Gap of the AKLT model on a decorated snub square lattice

Put a spin 5/2 on each vertex of degree 5 of the snub square lattice (the hubs), and 4 spins 1 along each edge. H sums, over neighbouring pairs, the projector on their highest total spin. Its unique ground state Ω has one spin-½ singlet on each bond. Bound the gap Δ on all large tori.

All bounds and ranges are rounded outwards (lower limits down, upper ones up). The percentage width comes from the printed bounds.

A star is a hub with ℓ sites on each leg. Its zero-energy states are labelled by a free spin ½ at the end of each leg. Their Gram matrix is the hub's symmetrizer, with each site multiplying its leg's σᶻ by −1/3 and σˣ, σʸ by −1/3. Normalized to mean 1, it has the eigenvalues
ℓ = 1: 64/81 (×10), 80/81 (×16), 112/81 (×6)
ℓ = 2: 6400/6561 (×10), 6560/6561 (×16), 6832/6561 (×6)

Neighbouring stars share 2ℓ − 4 sites. Let δ be the cosine of the least nonzero angle between their zero-energy spaces, which such Gram matrices determine. The projectors P on the stars' excited states obey {P,P′} ≥ −δ(P + P′), and other pairs commute. So ΣP has a gap of at least 1 − 5δ:
ℓ | shared sites b | (1/3)ᵇ, for comparison | δ ≤ | 1 − 5δ ≥ | seconds, including any work on the star's gap below
3 | 2 | 0.111 | 0.113 | 0.435 | 1
4 | 4 | 0.0123 | 0.0126 | 0.937 | 1

The star with ℓ = 1 can be diagonalized. Its lowest sectors:
Sᶻ | states | zero modes | next level ≥
1/2 | 216 | 10 | 0.1058
3/2 | 191 | 5 | 0.1058
5/2 | 147 | 1 | 0.1058
7/2 | 96 | 0 | 0.1058
9/2 | 51 | 0 | 0.525
Longer legs are glued on one at a time, each sharing one site with the star. Parts with gaps e and e′, whose zero-energy spaces meet at cosine d, have a joint gap of at least [e + e′ − √((e − e′)² + 4ee′d²)]/2. A star's terms add up to at least eP, and no bond lies in more than two stars, so H ≥ (e/2)ΣP.
For ℓ = 3, a leg has e′ ≥ 0.4999. The steps have d ≤ 0.494, 0.477, 0.456, 0.431, 0.391 and leave e ≥ 0.0753, 0.056, 0.0432, 0.0345, 0.0289. So Δ ≥ 0.0289 × 0.435/2 ≥ 0.00628.
For ℓ = 4, a leg has e′ ≥ 0.4489. The steps have d ≤ 0.479, 0.462, 0.434, 0.388, 0.346 and leave e ≥ 0.0765, 0.0577, 0.0456, 0.038, 0.033. So Δ ≥ 0.033 × 0.937/2 ≥ 0.0154.

Upper bound. Act on Ω with Σ(−1)ⁱuᵢOᵢ over the spins 1 of one edge, which by symmetry gives a state orthogonal to it. On that edge and its two hubs, Ω is an unknown mixture within 25 zero-energy states, so the trial energy lies between the extreme eigenvalues of a problem of that size. Where O = Sᶻ and S⁺ share a u, only the better is listed:
O | u | trial energy
Sᶻ | 5, 3, 3, 5 | 0.327 to 0.48
S⁺ | 1, 1, 1, 1 | 0.369 to 0.473

So the model is gapped, with 0.0154 ≤ Δ ≤ 0.473, a width of 97% of the upper bound.